Electron capture from Li²⁺ (n = 4) into B⁴⁺ (n = 6)

An electron in ℝ³ has H = −½Δ − 5/r_A − 3/r_B in atomic units, with A and B fixed R apart. In ξ = (r_A+r_B)/R and η = (r_B−r_A)/R, the level 6fπ of BLi⁷⁺ has axial angular momentum m = 1, 2 nodes in ξ and 2 nodes in η, and 7gπ has one more in η (the names are those of the united atom). How close do their energies E come for 15 ≤ R ≤ 23?

Bounds are rounded outwards (lower ones down, upper ones up). Percentages and the tables' bounds on the gap come from the printed numbers.

A's n = 6 parabolic state with n₁ = 2, n₂ = 2 has E ≈ −25/72 − 3/R + 378/(5R³), and B's n = 4 state with n₂ = 0 has E ≈ −9/32 − 5/R + 20/R² − 40/R³. To order 1/R these uncertified curves meet at 2/(19/288) = 30.3, and with all their terms at 19.3. Their combinations have 2 + 0 = 2 or 3 nodes in η.

With E = −2p²/R², 2r_Ar_B(H−E) is the sum of X = −∂(ξ²−1)∂ + 1/(ξ²−1) + p²(ξ²−1) − 8Rξ on ξ > 1 and Y = −∂(1−η²)∂ + 1/(1−η²) + p²(1−η²) − 2Rη on |η| < 1. Both levels use X's third eigenvalue α, with Y's third or fourth β. Those never coincide, so 6fπ and 7gπ can't cross. As α + β grows with p and vanishes at a level, the level is above a trial energy exactly when α + β > 0 there. On Laguerre and Legendre series, X and Y are diagonal plus a sum of squares. Dropping the squares beyond a cut gives exact floors under α and β, and zeroing the coefficients beyond it gives ceilings.
At R = 18.98 and p = 9.488, 6fπ has α ≤ −69.00 and β ≤ 68.95, so α + β ≤ −0.05, and 7gπ has α ≥ −69.01 and β ≥ 69.03, so α + β ≥ 0.02. In Y, 90.02(1−η²) − 37.96η crests at η = −0.21 with the value 94.0, 25.1 above 6fπ's β ≈ 68.9, so the electron has to tunnel from B to A.

At 18.98, cuts at N Laguerre and L Legendre terms give:
N | L | 6fπ | 7gπ | apart by at least | time
4 | 7 | [−0.714, −0.497] | [−0.614, −0.455] | overlap | 7 ms
4 | 9 | [−0.538, −0.497] | [−0.508, −0.485] | overlap | 8 ms
5 | 11 | [−0.511, −0.499] | [−0.500, −0.498] | overlap | 9 ms
5 | 13 | [−0.50060, −0.49994] | [−0.49991, −0.49955] | 0.00003 | 9 ms
6 | 15 | [−0.500033, −0.500022] | [−0.499641, −0.499632] | 0.000381 | 9 ms
6 | 17 | [−0.500025, −0.500023] | [−0.499635, −0.499633] | 0.000388 | 9 ms

From 15 to 23 the two trade places. The last column has each one's probability (uncertified) of being on B's side of the crest in Y's potential.
R | 6fπ | 7gπ | gap ≤ | on B
15 | [−0.5479, −0.5478] | [−0.5384, −0.5383] | 0.0096 | 0.95, 0.05
18.8 | [−0.50169, −0.50168] | [−0.50115, −0.50114] | 0.00055 | 0.80, 0.20
18.9 | [−0.50075, −0.50074] | [−0.50032, −0.50031] | 0.00044 | 0.64, 0.36
18.98 | [−0.5000238, −0.5000237] | [−0.4996339, −0.4996338] | 0.000390 | 0.45, 0.55
19.05 | [−0.49943, −0.49942] | [−0.49902, −0.49901] | 0.00042 | 0.28, 0.72
19.2 | [−0.49823, −0.49822] | [−0.49764, −0.49763] | 0.00060 | 0.09, 0.91
23 | [−0.4742, −0.4741] | [−0.4667, −0.4666] | 0.0076 | <0.01, >0.99

A table says nothing between its rows, but the product RE falls as R grows, by the virial theorem. So on a stretch [x, y] the gap is at least (y × 7gπ's floor at y − x × 6fπ's ceiling at x)/y. For instance,
on [22.63, 23], (22.63×0.476 − 23×0.4667)/23 ≥ 0.00164;
on [22.3, 22.63], (22.3×0.4779 − 22.63×0.4694)/22.63 ≥ 0.00153;
on [22, 22.3], (22×0.4796 − 22.3×0.4717)/22.3 ≥ 0.00144;
on [18.9832, 18.9918], (18.9832×0.49999 − 18.9918×0.49954)/18.9918 ≥ 0.000223;
on [18.9746, 18.9832], (18.9746×0.50007 − 18.9832×0.49961)/18.9832 ≥ 0.000233;
on [18.966, 18.9746], (18.966×0.50014 − 18.9746×0.49969)/18.9746 ≥ 0.000223;
on [15.13, 15.43], (15.13×0.5459 − 15.43×0.5334)/15.43 ≥ 0.00188;
on [15, 15.13], (15×0.5478 − 15.13×0.5369)/15.13 ≥ 0.00619.
110 stretches prove a gap of at least 0.000200, 227 stretches (3.2 s) prove 0.000360, and 493 stretches (6.9 s) prove 0.000385. So the least gap is in [0.000385, 0.000390], which fixes it to 1.3%; its top end is 0.14% of Li²⁺'s n = 4 binding energy.

The slopes of the two series differ by 2/R² − 40/R³ + 347/R⁴ = 0.00237 at R = 19.0. With that, Landau–Zener theory (no bound) gives even odds of capture in one passage at the radial speed π(0.000390)²/(2 ln 2 × 0.00237) = 0.00015.